Heat-bath dynamics of the paths of a 3-state Markov chain

A doubly infinite sequence of the letters a, b, c is a stationary Markov chain, whose transition matrix is [[2,1,0], [1,1,1], [1,1,1]]/3. At rate 1 each site is redrawn given all the others. Bound the generator's gap Δ in equilibrium.

All bounds are rounded outwards (lower ones down, upper ones up). The percentage width comes from the printed bounds, as does the percentage after “at least”, which is rounded down.

Minus the generator is H = Σhᵢ, with projectors hᵢ = 1 − (conditional average over site i). In each context, with a dot for that site, the odds of a:b:c are
4:1:0 in a·a
2:1:0 in a·b
2:1:1 in b·a c·a
1:1:1 in b·b c·b
0:1:1 in b·c c·c
Elsewhere its value is forced.
The moves connect all fillings of 2 or more sites, so only constants are invariant.

Path coupling gives Δ ≥ κ if a one-site difference between two copies always heals faster, by κ, than it spreads. The same update rule extends to forbidden configurations, so the copies may pass through those. The difference heals at rate 1, and spreads at the total variation by which it shifts a neighbour's law. When the site beyond is a, b, c, that is:
difference | left | right | worst total
a/b | 2/15, 1/6, 1/6 | 3/10, 1/3, 1/2 | 2/3
a/c | 4/5, 1/2, 1/2 | 3/10, 1/3, 1/2 | 13/10
b/c | 2/3, 1/3, 1/3 | 0, 0, 0 | 2/3
So κ = 1 − 13/10 = −3/10, which fails.

H² is H plus anticommutators, and only nearby ones can be negative. They obey {hᵢ,hⱼ} ≥ −c(hᵢ + hⱼ), with c the largest canonical correlation below 1 between the two sites, given the rest. The leading cases, one for each nonzero value:
context | joint weights | c²
a··a | [[8,2,0], [2,1,1], [0,0,0]] | 31/150
a··b | [[4,2,0], [1,1,1], [0,0,0]] | 4/15
a··c | [[0,2,0], [0,1,1], [0,0,0]] | 2²/(2·2·3·1) = 1/3
b··a | [[4,1,0], [2,1,1], [2,1,1]] | 2/15
b··b | [[2,1,0], [1,1,1], [1,1,1]] | 1/6
So c ≤ 0.578: H² ≥ (1 − 2c)H has coefficient −0.156 and fails.

The transfer matrix on a, b, c is [[2,1,0], [1,1,1], [1,1,1]]/3. From x(3x − 1)(x − 1) = 0 its top eigenvalue is 1, with left vector (3, 2, 1) and right (1, 1, 1). So P(aa) = 1/3, P(ab) = 1/6, P(ba) = 1/9, P(bb) = 1/9, P(bc) = 1/9, P(ca) = 1/18, P(cb) = 1/18, P(cc) = 1/18.

Upper bounds. A test function Σₓe^(ikx)uₓ gives Δ ≤ f/S, its Dirichlet form over its variance, per site. Below, [w] is 1 where the string w occurs and 0 elsewhere. For u = [a] − [c] at k = 0, f sums probability × rate × |change|² over one direction of each move that contributes: (c→a)a 1/18 × 1/2 × 4; (c→a)b 1/18 × 1/3 × 4; (c→b)a 1/18 × 1/4 × 1; (c→b)b 1/18 × 1/3 × 1; (c→b)c 1/18 × 1/2 × 1; a(b→a)a 1/18 × 4/5 × 1; a(b→a)b 1/18 × 2/3 × 1; b(b→a)a 1/27 × 1/2 × 1; b(b→a)b 1/27 × 1/3 × 1; c(b→a)a 1/54 × 1/2 × 1; c(b→a)b 1/54 × 1/3 × 1. S is the Fourier sum of the covariances at all distances. The best few distinct bounds from each length of string, with k the best multiple of π/2 or π/3 for each u:
u | mean | covariance at distance 0, 1, … | k | S | f | Δ ≤
[a] | 1/2 | 1/4, 1/12, 1/36 | 0 | 1/2 | 47/270 | 47/135
[c] | 1/6 | 5/36, 1/36, 1/108 | 0 | 2/9 | 23/216 | 23/48
[a] − [b] | 1/6 | 29/36, 5/36, 5/108 | 0 | 11/9 | 667/1080 | 0.506
[a] − [c] | 1/3 | 5/9, 2/9, 2/27 | 0 | 11/9 | 403/1080 | 0.306
[aa] | 1/3 | 2/9, 1/9, 1/27 | 0 | 5/9 | 73/270 | 73/150
[bc] | 1/9 | 8/81, −1/81, 0 | 0 | 2/27 | 5/81 | 5/6
[aaa] | 2/9 | 14/81, 8/81, 4/81 | 0 | 14/27 | 131/405 | 131/210
[aab] | 1/9 | 8/81, −1/81, −1/81 | π/3 | 61/567 | 89/810 | 623/610
Optimizing u on 2, 3, 4, 5, 6 sites (5, 13, 34, 89, 233 parameters, 0.2 s) gives Δ ≤ 0.30328, 0.30268, 0.30266, 0.30266, 0.30266 at k = 0.

Lower bounds. Let εₘ be the least nonzero level of m consecutive terms with the worst fixed boundary. Terms more than 1 apart commute, so their products are ≥ 0, and ‖h‖ ≤ 1. Squaring the block and adding its translates, as Knabe did, then gives Δ ≥ (mεₘ − 1)/(m − 1). Gosset and Mozgunov's weights j(m + 1 − j) on the terms give (28/27)(ε₆ − 3/28) at m = 6. A semidefinite program also finds a γ for which H² − γH splits into positive m-term pieces and positive distant products, so Δ ≥ γ.
m | largest matrix | εₘ ≥ | that boundary | Knabe | Gosset–Mozgunov | unknowns in the program | γ | seconds
2 | 8 | 0.4226 | a…c | none | none | 16 | 0.2940 | 0.04
3 | 21 | 0.3742 | a…c | 0.0613 | 0.103 | 155 | 0.30173 | 0.07
4 | 55 | 0.3491 | a…c | 0.132 | 0.1775 | 1180 | 0.30245 | 0.6
5 | 144 | 0.3351 | a…c | 0.168 | 0.210 | – | not run | 0.04
6 | 377 | 0.3266 | a…c | 0.191 | 0.227 | – | not run | 0.3

So 0.30245 ≤ Δ ≤ 0.30266, a width of 0.069% of the upper bound. The level ε₆ exceeds Δ by at least 7.9%.